Two-electron density-matrix bounds for HBePH, (5e, 6o)

The model geometry is planar Cs, with these bond lengths in Å: Be–P 2.06; Be–H1 1.34; P–H2 1.41. Angles: P–Be–H1 180°, H2–P–Be 92°. H is the Coulomb Hamiltonian of 5 electrons in the 6 natural orbitals of a ²A″ CASSCF/def2-SVP solution, with 8 inner orbitals (7 a′, 1 a″) kept full. This finite model is defined by its integrals in double precision, and its lower bounds say nothing about the continuum.

Orbitals (Cs labels; main atomic weights; outer means beyond the valence shells):
1 (a′): σ(Be–P); P 3p 49%, P 3s 22%
2 (a′): on P; P 3p 61%, P 3s 33%
3 (a″): P 3pπ
4 (a′): σ*(Be–P, P–H2); P 3p 29%, Be 2p 17%, Be 2s 14%, non-valence 27%
5 (a′): partly outer
6 (a″): partly outer P d

The determinant Φ with occupations |221000⟩ and unpaired spins up lies at −356.3836 hartree. E is H's lowest doublet eigenvalue, in millihartree (mEh) from there, and −E will be called the correlation energy. How closely does each positivity condition bound E, and what does it forbid?

Energy bounds are rounded outwards (lower ones down, upper ones up). The gaps and percentages that follow come from the printed numbers, and are rounded down where marked ≥.

⟨H⟩ is linear in the one- and two-electron density matrices (the moments), so its minimum under conditions that every state obeys is a lower bound, here certified in interval arithmetic. The minimizing moments are called the optimum. With annihilators a, occupations n = a†a and their total N, ⟨B†B⟩ ≥ 0 for any linear combination B of monomials aa (D), a†a† (Q) or a†a (G). For aaa (T1) or a†aa (T2), the three-electron terms cancel in ⟨B†B + BB†⟩ ≥ 0. With S_z = S = 1/2, the sum rules are ⟨X(N↑ − 3)⟩ = ⟨X(N↓ − 2)⟩ = ⟨XS₊⟩ = 0 for X = 1 or a†a. They fix 3 ↑↑, 6 ↑↓ and 1 ↓↓ electron pairs, and 3, 12 and 6 hole pairs. The 500 distinct moments fill blocks of these sizes.
operators | A′ | A″
D, Q, ΔS_z = 0 | 20 | 16
D, Q, ΔS_z = ±1 | 7 | 8
G, ΔS_z = 0 | 40 | 32
G, ΔS_z = ±1 | 20 | 16
T1, ΔS_z = ±1/2 | 44 | 46
T1, ΔS_z = ±3/2 | 8 | 12
T2, ΔS_z = ±1/2 | 156 | 150
T2, ΔS_z = ±3/2 | 44 | 46

H couples Φ by V = 86 mEh to a function with occupations |201200⟩ that lies Δ = 963 above it, so those two alone reach about Δ/2 − √(V² + Δ²/4) = −7.6. Full CI (102 ²A″ functions) gives a state Ψ with the leading weights |221000⟩ 0.969, |201200⟩ 0.0068, |201020⟩ 0.0035, |202001⟩ 0.0027, |201002⟩ 0.0025, |111110⟩ 0.0023 and occupations 1.987, 1.960, 0.999, 0.024, 0.015, 0.015. Ψ proves E ≤ −36.8895 and is numerically exact, so a lower bound's gap to that is its own slack. Among cheaper upper bounds, CISD (43 functions) gives −36.35, CISDT (84 functions) gives −36.66 and CISDTQ (101 functions) gives −36.8884, with excitations counted by orbital occupations.

In the ladder, Pauli caps each spin orbital at one electron. An eigenvalue is the least value of a condition's mean square over B with coefficients of norm 1, and the last column has those below −10⁻⁵ of the next two conditions, at each optimum.
conditions | E ≥ | gap | gap over −E | seconds | eigenvalues
D | −734 | 697.1105 | 1890% | 0.2 | Q −1.5, G −3.8
D+Pauli | −498 | 461.1105 | 1250% | 0.1 | Q −0.91, G −2.1
DQ | −122.0 | 85.1105 | 231% | 0.2 | G −0.31, T1 −0.11
DG | −43.47 | 6.5805 | 18% | 0.3 | Q −0.012, T1 −0.014
DQG | −41.33 | 4.4405 | 12% | 0.3 | T1 −0.0054, T2 −0.0092
DQG+T1 | −37.964 | 1.0745 | 2.9% | 0.6 | T2 −0.0013
DQG+T2 | −36.9259 | 0.0364 | 0.099% | 3.0 | –
DQG+T1+T2 | −36.9258 | 0.0363 | 0.098% | 3.3 | –

D alone lets orbital 1 [σ(Be–P)] hold 2.37 electrons, and Pauli closes 34% of the D gap.

The D+Pauli optimum violates Q, for example on orbital 1 [σ(Be–P)]. For B = a†₁↑a†₁↓, B†B = (1−n₁↑)(1−n₁↓) = 1 − n₁↑ − n₁↓ + n₁↑n₁↓ has the mean 0.003 in Ψ, but −0.698 in that optimum. In all, Q closes 82% of the D+Pauli gap. Imposing this inequality alone gives E ≥ −440, or 15% of the gain from Q.

The DQ optimum violates G, for example on orbitals 4 [σ*(Be–P, P–H2)] and 6 [partly outer P d]. Take B₁ = a†₄↑a₆↓ and B₂ = a†₆↑a₄↓.
rounded mean of | Ψ | DQ
B₁†B₁ = (1−n₄↑)n₆↓ = n₆↓ − n₄↑n₆↓ | 0.004 | 0.008
B₂†B₂ = n₄↓(1−n₆↑) = n₄↓ − n₄↓n₆↑ | 0.010 | 0.005
B₁†B₂ = a†₆↓a₄↑a†₆↑a₄↓ = −a†₆↑a†₆↓a₄↓a₄↑ | −0.005 | −0.027
In the last column the cross term's size exceeds the Cauchy–Schwarz limit √(0.008×0.005) = 0.006. For B = B₁ + B₂, ⟨B†B⟩ = 0.008 + 0.005 − 2×0.027 = −0.041, against 0.004 in Ψ. In all, G closes 95% of the DQ gap. Imposing this 2×2 block alone gives E ≥ −120.3, or 2.1% of the gain from G. All of G on these 2 orbitals gives E ≥ −118.4, or 4.5% of that gain.

The DG optimum violates Q, for example on orbitals 1 [σ(Be–P)], 2 [on P] and 4 [σ*(Be–P, P–H2)]. Take B₁ = a†₄↑a†₄↓, B₂ = a†₂↑a†₂↓ and B₃ = a†₁↑a†₁↓.
rounded mean of | Ψ | DG
B₁†B₁ = (1−n₄↑)(1−n₄↓) = 1 − n₄↑ − n₄↓ + n₄↑n₄↓ | 0.9849 | 0.9832
B₂†B₂ = (1−n₂↑)(1−n₂↓) = 1 − n₂↑ − n₂↓ + n₂↑n₂↓ | 0.0157 | 0.0133
B₃†B₃ = (1−n₁↑)(1−n₁↓) = 1 − n₁↑ − n₁↓ + n₁↑n₁↓ | 0.0032 | 0.0061
B₁†B₂ = a₄↓a₄↑a†₂↑a†₂↓ = a†₂↑a†₂↓a₄↓a₄↑ | −0.0815 | −0.0913
B₁†B₃ = a₄↓a₄↑a†₁↑a†₁↓ = a†₁↑a†₁↓a₄↓a₄↑ | −0.0465 | −0.0760
B₂†B₃ = a₂↓a₂↑a†₁↑a†₁↓ = a†₁↑a†₁↓a₂↓a₂↑ | 0.0040 | −0.0008
For B = B₁ + 4B₂ + 5B₃, the last column gives ⟨B†B⟩ = 0.9832 + 16×0.0133 + 25×0.0061 − 8×0.0913 − 10×0.0760 − 40×0.0008 = −0.1739, against 0.3591 in Ψ. In all, Q closes 33% of the DG gap. Imposing this 3×3 block alone gives E ≥ −43.10, or 17% of the gain from Q. All of Q on these 3 orbitals gives E ≥ −43.03, or 21% of that gain.

The DQG optimum violates T1, for example on orbitals 1 [σ(Be–P)], 2 [on P], 3 [P 3pπ], 4 [σ*(Be–P, P–H2)] and 6 [partly outer P d]. Take B₁ = a₂↓a₂↑a₁↓, B₂ = a₄↓a₄↑a₁↓ and B₃ = a₆↑a₃↓a₁↓ (braces are anticommutators).
rounded mean of | Ψ | DQG
{B₁†, B₁} = n₁↓n₂↑n₂↓ + (1−n₁↓)(1−n₂↑)(1−n₂↓) = 1 − n₁↓ − n₂↑ − n₂↓ + n₁↓n₂↑ + n₁↓n₂↓ + n₂↑n₂↓ | 0.9702 | 0.9727
{B₂†, B₂} = n₁↓n₄↑n₄↓ + (1−n₁↓)(1−n₄↑)(1−n₄↓) | 0.0102 | 0.0062
{B₃†, B₃} = n₁↓n₃↓n₆↑ + (1−n₁↓)(1−n₃↓)(1−n₆↑) | 0.0069 | 0.0061
{B₁†, B₂} = [n₁↓ + (1−n₁↓)]a†₂↑a†₂↓a₄↓a₄↑ = a†₂↑a†₂↓a₄↓a₄↑ | −0.0815 | −0.0808
{B₁†, B₃} = [n₁↓ + (1−n₁↓)]a†₂↑a†₂↓a₆↑a₃↓ = a†₂↑a†₂↓a₆↑a₃↓ | 0.0513 | 0.0609
{B₂†, B₃} = [n₁↓ + (1−n₁↓)]a†₄↑a†₄↓a₆↑a₃↓ = a†₄↑a†₄↓a₆↑a₃↓ | −0.0030 | −0.0018
For B = B₁ + 7B₂ − 5B₃, the last column gives ⟨B†B + BB†⟩ = 0.9727 + 49×0.0062 + 25×0.0061 − 14×0.0808 − 10×0.0609 + 70×0.0018 = −0.1852, against 0.1985 in Ψ. In all, T1 closes 76% of the DQG gap. Imposing this 3×3 block alone gives E ≥ −41.21, or 3.6% of the gain from T1. All of T1 on these 5 orbitals gives E ≥ −40.34, or 29% of that gain.

The DQG optimum violates T2, for example on orbitals 1 [σ(Be–P)], 2 [on P] and 4 [σ*(Be–P, P–H2)]. Take B₁ = a†₄↑a₂↓a₁↓ and B₂ = a†₂↑a₄↓a₁↓.
rounded mean of | Ψ | DQG
{B₁†, B₁} = n₁↓n₂↓(1−n₄↑) + (1−n₁↓)(1−n₂↓)n₄↑ = n₄↑ + n₁↓n₂↓ − n₁↓n₄↑ − n₂↓n₄↑ | 0.9708 | 0.9729
{B₂†, B₂} = n₁↓(1−n₂↑)n₄↓ + (1−n₁↓)n₂↑(1−n₄↓) | 0.0096 | 0.0052
{B₁†, B₂} = −[n₁↓ + (1−n₁↓)]a†₂↑a†₂↓a₄↓a₄↑ = −a†₂↑a†₂↓a₄↓a₄↑ | 0.0815 | 0.0808
In the last column the cross term's size exceeds the Cauchy–Schwarz limit √(0.9729×0.0052) = 0.0711. For B = B₁ − 10B₂, ⟨B†B + BB†⟩ = 0.9729 + 100×0.0052 − 20×0.0808 = −0.1231, against 0.3008 in Ψ. In all, T2 closes 99.2% of the DQG gap. Imposing this 2×2 block alone gives E ≥ −41.30, or 0.7% of the gain from T2. All of T2 on these 3 orbitals gives E ≥ −41.20, or 3.0% of that gain.

The DQG+T1 optimum violates T2, for example on orbitals 2 [on P], 3 [P 3pπ], 4 [σ*(Be–P, P–H2)], 5 [partly outer] and 6 [partly outer P d]. Take B₁ = a†₂↓a₆↑a₃↑, B₂ = a†₂↓a₄↑a₂↑ and B₃ = a†₂↓a₅↑a₂↑.
rounded mean of | Ψ | DQG+T1
{B₁†, B₁} = (1−n₂↓)n₃↑n₆↑ + n₂↓(1−n₃↑)(1−n₆↑) = n₂↓ − n₂↓n₃↑ − n₂↓n₆↑ + n₃↑n₆↑ | 0.00644 | 0.00680
{B₂†, B₂} = n₂↑(1−n₂↓)n₄↑ + (1−n₂↑)n₂↓(1−n₄↑) | 0.00343 | 0.00399
{B₃†, B₃} = n₂↑(1−n₂↓)n₅↑ + (1−n₂↑)n₂↓(1−n₅↑) | 0.00307 | 0.00234
{B₁†, B₂} = [(1−n₂↓) + n₂↓]a†₃↑a†₆↑a₄↑a₂↑ = a†₃↑a†₆↑a₄↑a₂↑ | 0.00045 | 0.00039
{B₁†, B₃} = [(1−n₂↓) + n₂↓]a†₃↑a†₆↑a₅↑a₂↑ = a†₃↑a†₆↑a₅↑a₂↑ | 0.00324 | 0.00334
{B₂†, B₃} = [n₂↑(1−n₂↓) − (1−n₂↑)n₂↓]a†₄↑a₅↑ = (n₂↑ − n₂↓)a†₄↑a₅↑ | −0.00131 | −0.00177
For B = B₁ − B₂ − 2B₃, the last column gives ⟨B†B + BB†⟩ = 0.00680 + 0.00399 + 4×0.00234 − 2×0.00039 − 4×0.00334 − 4×0.00177 = −0.00107, against 0.00305 in Ψ. In all, T2 closes 97% of the DQG+T1 gap. Imposing this 3×3 block alone gives E ≥ −37.960, or 0.4% of the gain from T2. All of T2 on these 5 orbitals gives E ≥ −37.812, or 15% of that gain.

The optima's moments, here and above, are uncertified. In this selection, n with no arrow counts both spins.
rounded mean of | Ψ | DQG+T1+T2 | DQG+T1 | DQG | DQ
n₁ | 1.987 | 1.987 | 1.984 | 1.979 | 1.879
n₂ | 1.960 | 1.959 | 1.957 | 1.955 | 1.783
n₃ | 0.999 | 0.999 | 1.002 | 1.004 | 1.119
n₄ | 0.024 | 0.025 | 0.026 | 0.027 | 0.088
n₅ | 0.015 | 0.015 | 0.016 | 0.018 | 0.068
n₆ | 0.015 | 0.015 | 0.015 | 0.017 | 0.063
a†₄↑a†₄↓a₂↓a₂↑ | −0.081 | −0.081 | −0.083 | −0.081 | −0.141
a†₅↑a†₅↓a₂↓a₂↑ | −0.059 | −0.059 | −0.061 | −0.061 | −0.130
a†₆↑a†₆↓a₂↓a₂↑ | −0.049 | −0.049 | −0.052 | −0.052 | −0.097

So −36.9258 ≤ E ≤ −36.8895. CISD provably holds at least 36.35/41.33 ≥ 87.9% of the correlation energy by DQG, and 36.35/36.9258 ≥ 98.4% by DQG+T1+T2.